Two electrons on a 3-sphere, between two solvable couplings

Two electrons on the surface of a 3-sphere in ℝ⁴ have H = −½(∇₁² + ∇₂²) + V, with V = 1/r along the chord r, for unit radius. For a radius of 1 bohr the energy is E hartree. E is the lowest level of symmetry ¹P°, whose states are functions of r times z₁ + z₂.

Bounds are rounded outwards (lower ones down, upper ones up), and λ's fraction of the way between the solvable couplings is rounded down. Relative errors come from the printed numbers.

Write the state as f(r) times the free state with orbital momenta 0 and 1. On f, H = 3/2 + K + V, and means ⟨…⟩ have the weight r²(4 − r²)^(3/2) on [0, 2]. Here Krᵏ = ¼k(k + 6) rᵏ − k(k + 1) rᵏ⁻². With V = λ/r and ε = E − 3/2, f = Σcₖrᵏ needs k(k + 1)cₖ = λcₖ₋₁ + [¼(k − 2)(k + 4) − ε]cₖ₋₂, with c₀ = 1.

At λ = 0, f = 1 has ε = 0.

To end at degree 1 the series needs ε = 7/4, and then c₁ = (1/2)λ and c₂ = −7/24 + (1/12)λ². The largest zero of c₂, λ² = 7/2, λ ≈ 1.87083, gives the nodeless ground state f ≈ 1 + 0.9354r.

ε(λ) is concave, being a minimum of linear functions, and λ = 1 lies at least 0.53452 of the way from 0 to 1.87083, so ε ≥ 0.53452 × 7/4 ≥ 0.935. The two exact states, used as trial states, give the tangents 1 × 1.0186 ≤ 1.019 and 7/4 − 0.87083 × 0.87032 ≤ 0.993, whose slopes are their means of 1/r.

At λ = 1 itself, take ε = 0.5, the best from a scan, and stop at degree 1, working with exact coefficients and rounding only for display:
f ≈ 1 + 0.5r
(K + V − 0.5)f ≈ 0.6250r.
Both are positive, so Barta gives ε ≥ 0.5.

⟨Krᵏ⟩ = 0 and ⟨r⟩ = μ = (128/35)/π ≈ 1.164105 give ⟨r²⟩ = 3/2. So Barta's unrounded f has ⟨f²⟩ ≈ 2.5391, mean 0.5 + 0.471156 and variance 0.008777. The second level is 4 at λ = 0, and it rises with λ, so Temple subtracts 0.008777/(4 − 0.971156).

Against the estimate ε ≈ 0.96915494 from 14 powers:
method | ε | relative error
chord | ≥ 0.935 | 3.5%
series of degree 1 | ≥ 0.5 | 48%
Temple | ≥ 0.96825 | 0.093%
better tangent | ≤ 0.993 | 2.5%
mean of Barta's f | ≤ 0.9712 | 0.21%
Hence 2.46825 ≤ E ≤ 2.4712.